Cutting planes from counting electrons and coupling spins: 5 electrons in 5 orbitals of the ozonide ion with its O1–O2 and O2–O3 bonds stretched to 3.05 Å

The ozonide ion (O₃⁻, SMILES [O]O[O-], with its heavy atoms numbered from the left), with its O1–O2 and O2–O3 bonds stretched from 1.33 to 3.05 Å. It lies in the yz plane. We keep 5 electrons in 5 localized ROHF/cc-pVDZ orbitals of the doublet, and freeze the other 20. Filled in the mean field: 1 = p(O3), 2 = py(O2). Half filled: 3 = px(O2). Empty: 4 = p(O1), 5 = p′(O3).

H = Σ h_pq E_pq + ½ Σ (pq|rs)(E_pq E_rs − δ_qr E_ps), where E_pq = a_p†a_q + b_p†b_q, and a and b annihilate up and down electrons. Our bounds are for this finite model, defined by these rounded integrals, with h_pq = h_qp, (pq|rs) = (qp|rs) = (rs|pq) and all others zero. All energies are in millihartree.
h11 = −1717, h22 = −1752, h33 = −1804, h44 = −588, h55 = −1745, h14 = −1, h24 = −192, h25 = −16, h45 = −9
(11|11) = 798, (11|22) = 185, (11|33) = 169, (11|44) = 105, (11|55) = 703, (22|22) = 670, (22|33) = 647, (22|44) = 215, (22|55) = 215, (33|33) = 770, (33|44) = 197, (33|55) = 197, (44|44) = 764, (44|55) = 110, (55|55) = 764
(12|12) = 1, (15|15) = 39, (23|23) = 35, (24|24) = 30, (25|25) = 30, (34|34) = 2, (35|35) = 2
(11|12) = 1, (11|14) = 1, (11|24) = 12, (11|25) = −79, (11|45) = −4, (22|24) = 86, (22|25) = 86, (22|45) = 11, (33|24) = 85, (33|25) = 85, (33|45) = 11, (44|14) = −1, (44|15) = −1, (44|24) = −83, (44|25) = 16, (44|45) = −4, (55|12) = 1, (55|14) = 1, (55|24) = 16, (55|25) = −83, (55|45) = −4
(12|15) = −6, (23|34) = 6, (23|35) = 6, (24|25) = 14, (24|45) = 3, (25|45) = 3, (34|35) = 1

How far can a lower bound on the energy E of the lowest doublet be raised by linear inequalities that can be derived by hand, with no new matrix conditions? The variational 2-RDM (two-electron reduced density matrix) lower bound, or bootstrap, is a semidefinite program. Its unknowns are the one- and two-body moments (expectation values), and it minimizes ⟨H⟩ under conditions that the true state meets. The moments that it finds, the minimizer, need not be those of any state. They can be taken real, and averaged over spin rotations and the changes of orbitals' signs that leave H unchanged. For an open shell, averaging over rotations makes the program smaller but the bound weaker. We start with the sum rules ⟨N⟩ = 5, ⟨E_pq N⟩ = 5⟨E_pq⟩ and ⟨S²⟩ = ¾, and with ⟨O†O⟩ ≥ 0 for every O that removes two electrons (the P condition), adds two (Q) or moves one (G). At each step we try several further conditions, and keep the cheapest that gains at least half as much as the best.

For orbital 1, say, n1 = E11, m1 = 2 − n1, q1 = n1 − 1, S1 is its spin, and z1 and s1 project on zero and single occupation. A configuration lists the number of electrons in each orbital. The upper bound comes from a truncated configuration-interaction (CI) trial state, here CI in the configurations 12101 and 11111, at −5041.453. Its main configurations, with their weights rounded down, are 12101 99.6%, 11111 0.38%. We build several such states with the help of full CI, which is affordable here, and pick one with a small error. Full CI also guides the search, by showing how much is left to gain. Numbers are computed in floating point unless they are called proved. Proved bounds are rounded outwards. Unproved energies and gains can be off by 1 in their last digit, as we round them so that they add up. Working uses the printed numbers, an expectation value given without working uses the unrounded moments, and a 0 may be a small number rounded.

Step 1. P, Q and G give −5091.407, which leaves a gap of 49.954. We show a few of the moments, rounded, in units of 10⁻³. We mostly pick ones that differ a lot from the trial state's, or that a test below depends on.
moment | meaning | trial state | minimizer
q1 | excess electrons in p(O3) | 0 | 161
m2q3 | holes in py(O2) times excess electrons in px(O2) | 0 | 404
q1q5 | excess electrons in p(O3) times excess electrons in p′(O3) | 0 | −97
S1·S2 | spin correlation of p(O3) and py(O2) | −2 | −393
S3·S5 | spin correlation of px(O2) and p′(O3) | −474 | 170
E42 | an electron from py(O2) to p(O1) | −47 | 110
E52 | an electron from py(O2) to p′(O3) | 0 | −71
Against the trial state, the minimizer changes the terms of H that move no electrons by +17.22. Among the others, it saves most on moving an electron from py(O2) to p′(O3) (−60.54).

To find the numbered tests, we scan thousands of simple inequalities at the minimizer, and pick a few that it breaks, favouring short ones with a large estimated gain.

(1) X = q1 + q5, the electrons in p(O3) and p′(O3) less 2, takes integer values, so X² ≥ X.
⟨X⟩ = ⟨q1 + q5⟩ = 161 + 151 = 312
⟨X²⟩ = ⟨2 − s1 − s5 + 2 q1q5⟩ = 2000 − 839 − 809 + 2(−97) = 158
⟨½X(X − 1)⟩ = ½(158) − ½(312) = −77, which is impossible. The trial state gives 0.

(2) An odd number of electrons in p(O3) and py(O2) leaves a net spin. With Y = q1 − m2 + 2 q3 and T = S1 + S2, Y + 2Tz is odd, so its square is at least 1, and averaging over rotations gives 3Y² + 4T² ≥ 3.
⟨Y²⟩ = ⟨5 + m2 − s1 + 2 z2 − 4 s3 − 2 q1m2 + 4 q1q3 − 4 m2q3⟩ = 5000 + 621 − 839 + 2(32) − 4(702) − 2(34) + 4(−29) − 4(404) = 238
⟨T²⟩ = ⟨¾ s1 + ¾ s2 + 2 S1·S2⟩ = ¾(839) + ¾(557) + 2(−393) = 261
⟨3Y² + 4T² − 3⟩ = 3(238) + 4(261) − 3000 = −1242, which is impossible. The trial state gives 3.5.

(3) Let F be the part of H on p(O3), py(O2) and p′(O3), with the mean field of electrons outside (1 in orbital 3), which makes h11 = −1548, h22 = −1122.5, h55 = −1549, h12 = 0, h15 = 0 and h25 = 66.
Diagonalizing it for each number of electrons and spin that can occur there, and rounding down to eighths, shows that F is at least: (0, 0) 0, (1, ½) −1559, (2, 0) −2487.25, (2, 1) −2487.5, (3, ½) −3185, (3, 3/2) −3186.5, (4, 0) −3163.625, (4, 1) −3239.625, (5, ½) −2927.25, (6, 0) −1935.
With X = n1 + n2 + n5 − 4 and T = S1 + S2 + S5, it follows that F ≥ L = −3163.75 + 129 X + 136 X² − 38 T². This is a subsystem constraint.
As plain numbers, the minimizer has ⟨F⟩ = −3211.18, ⟨X⟩ = −0.3092, ⟨X²⟩ = 0.3206 and ⟨T²⟩ = 0.5614, so ⟨F − L⟩ = −3211.18 + 3163.75 − 129(−0.3092) − 136(0.3206) + 38(0.5614) ≈ −29.81, which is impossible. The trial state gives 0.91.

A triangle inequality says that the probabilities of an occupation pattern on three spin orbitals and of its opposite have a nonnegative sum.
A condition's cost is its number of Lagrange multipliers: one for an equation or inequality, and r(r + 1)/2 for each spin block with r rows, which makes 1000 for P, Q and G. Its gain is the rise in the bound when we add it and solve again.
condition | cost | gain
(1) alone | 1 | 12.319
(2) alone | 1 | 0.065
(3) alone | 1 | 0.588
(1), (2) and (3) | 3 | 12.396
(1) for every choice of orbitals | 10 | 12.478
(2) for every choice of orbitals | 30 | 0.179
all triangle inequalities | 240 | 0.183
We keep (1) alone, and the gap falls to 37.635.

Step 2.
moment | meaning | trial state | minimizer
m2q3 | holes in py(O2) times excess electrons in px(O2) | 0 | 464
S2·S5 | spin correlation of py(O2) and p′(O3) | −1 | −464
S3·S5 | spin correlation of px(O2) and p′(O3) | −474 | 100
E52 | an electron from py(O2) to p′(O3) | 0 | −165
E52q3 | an electron from py(O2) to p′(O3), times excess electrons in px(O2) | 0 | −248

(4) Let F be the part of H on py(O2), px(O2) and p′(O3), with the mean field of electrons outside (1 in orbital 1), which makes h22 = −1567.5, h33 = −1635, h55 = −1061.5, h23 = 0, h25 = −92 and h35 = 0.
Diagonalizing it for each number of electrons and spin that can occur there shows that F is at least: (0, 0) 0, (1, ½) −1635, (2, 0) −2522.75, (2, 1) −2592.375, (3, ½) −3269.25, (3, 3/2) −3272, (4, 0) −3304.75, (4, 1) −3307.625, (5, ½) −3008, (6, 0) −2222.
With X = n2 + n3 + n5 − 4 and T = S2 + S3 + S5, it follows that F ≥ L = −3305.625 + 131 X + 167 X² − T².
As plain numbers, the minimizer has ⟨F⟩ = −3318.19, ⟨X⟩ = −0.1535, ⟨X²⟩ = 0.1608 and ⟨T²⟩ = 0.8829, so ⟨F − L⟩ = −3318.19 + 3305.625 − 131(−0.1535) − 167(0.1608) + 1(0.8829) ≈ −18.43, which is impossible. The trial state gives 1.71.

(5) W = 2 S2·S5 + S1·S2 vanishes unless py(O2) has an unpaired electron. If only orbital 5 has one too, W ≥ −3/2, and if only 1 has, W ≥ −¾. If both have, W is ¾ in the quartet and −¾ ± ½√3 in the doublets. So, rounding down, W ≥ −(13/8) s2.
⟨(13/8) s2 + 2 S2·S5 + S1·S2⟩ = (13/8)(631) + 2(−464) + (−196) ≈ −99, which is impossible. The trial state gives 2.5.

(6) An odd number of electrons in py(O2) and p′(O3) leaves a net spin. With Y = 2 q1 − m2 + q5 and T = S2 + S5, Y + 2Tz is odd, so 3Y² + 4T² ≥ 3.
⟨Y²⟩ = ⟨5 + m2 − 4 s1 + 2 z2 − s5 − 4 q1m2 + 4 q1q5 − 2 m2q5⟩ = 5000 + 661 − 4(866) + 2(15) − 851 − 4(175) + 4(−44) − 2(27) = 446
⟨T²⟩ = ⟨¾ s2 + ¾ s5 + 2 S2·S5⟩ = ¾(631) + ¾(851) + 2(−464) = 183.5
⟨3Y² + 4T² − 3⟩ = 3(446) + 4(183.5) − 3000 = −928, which is impossible. The trial state gives 17.9.

condition | cost | gain
(4) alone | 1 | 2.129
(5) alone | 1 | 0.098
(6) alone | 1 | 0.382
(3) alone | 1 | 0.077
(4), (5) and (6) | 3 | 3.593
(6) for every choice of orbitals | 30 | 0.484
(5) for every choice of orbitals | 60 | 0.098
all triangle inequalities | 240 | 0.006
We keep (4) alone, and the gap falls to 35.506.

Step 3.
moment | meaning | trial state | minimizer
m2q3 | holes in py(O2) times excess electrons in px(O2) | 0 | 472
q1q3 | excess electrons in p(O3) times excess electrons in px(O2) | 0 | 162
S2·S5 | spin correlation of py(O2) and p′(O3) | −1 | −461
S3·S5 | spin correlation of px(O2) and p′(O3) | −474 | 78
E52 | an electron from py(O2) to p′(O3) | 0 | −191

(7) An orbital that is empty or doubly occupied acts as a spin ½ (Anderson's pseudospin), which adding a pair flips. W = ¼[(n1 − 1)(n3 − 1) + (E13² + E31²)] is a product of the pseudospins of p(O3) and px(O2). It is ¼ or −¾ if neither is singly occupied, and otherwise 0. So W ≤ ¼(1 − s1).
⟨¼(1 − s1) − W⟩ = ⟨¼ − ¼ s1 − ¼ q1q3 − ½ E31²⟩ = 250 − ¼(884) − ¼(162) − ½(1) = −12, which is impossible. The trial state gives 0.

(8) An odd number of electrons in py(O2) and p′(O3) leaves a net spin. With Y = m2 − 2 q3 − q5 and T = S2 + S5, Y + 2Tz is odd, so 3Y² + 4T² ≥ 3.
⟨Y²⟩ = ⟨5 + m2 + 2 z2 − 4 s3 − s5 − 4 m2q3 − 2 m2q5 + 4 q3q5⟩ = 5000 + 669 + 2(22) − 4(546) − 717 − 4(472) − 2(44) + 4(−148) = 244
⟨T²⟩ = ⟨¾ s2 + ¾ s5 + 2 S2·S5⟩ = ¾(625) + ¾(717) + 2(−461) = 84.5
⟨3Y² + 4T² − 3⟩ = 3(244) + 4(84.5) − 3000 = −1930, which is impossible. The trial state gives 17.9.

condition | cost | gain
(7) alone | 1 | 0.325
(8) alone | 1 | 1.722
(6) alone | 1 | 1.437
(7) and (8) | 2 | 1.722
(7) for every choice of orbitals | 20 | 0.325
(8) for every choice of orbitals | 30 | 1.722
(6) for every choice of orbitals | 30 | 1.722
The last addition has raised the gain of (6) from 0.382 to 1.437. We keep (8) alone, and the gap falls to 33.784.

One more scan finds no promising inequality that differs much from the earlier tests, so we stop.

Erdahl's T1 condition is ⟨O†O + OO†⟩ ≥ 0 for any sum O of products of three annihilators. The three-body terms cancel. T2 is like T1, but for products of a creator followed by two annihilators. T2′ extends T2 by letting each of its two squares add its own single annihilators, on any of the same orbitals, to O.
These three additions cost 3, and close 32% of the gap. Leaving out each addition in turn would lose 12.640, 3.367 and 1.722. For comparison, P, Q and G would leave 49.707 with all of T1 at a cost of 875, or 48.908 with all of T2′ at a cost of 10455. On top of all of T2′, our inequalities would still gain 17.592, so it doesn't imply them all.

For the member of the multiplet with Sz = S, which S₊ annihilates, instead of the average over rotations, P, Q and G alone would cost 2795 and leave an energy gap of 48.730.

For the conditions that we kept, the Lagrange multipliers write H as a constant plus terms with nonnegative expectation values (a sum-of-squares certificate, too long to print). Rounding them and the trial state, checking in exact arithmetic and rounding the result outwards proves −5075.237 ≤ E ≤ −5041.452.
Evaluating the certificate in the trial state shows where the remaining gap is, rounded so as to add up: 1.013 in P, 3.271 in Q, 29.142 in G, 0.339 in (4) and 0.019 in (8). The other condition has under 0.001. Full CI gives −5046.571, so 5.118 of the gap is the trial state's own error.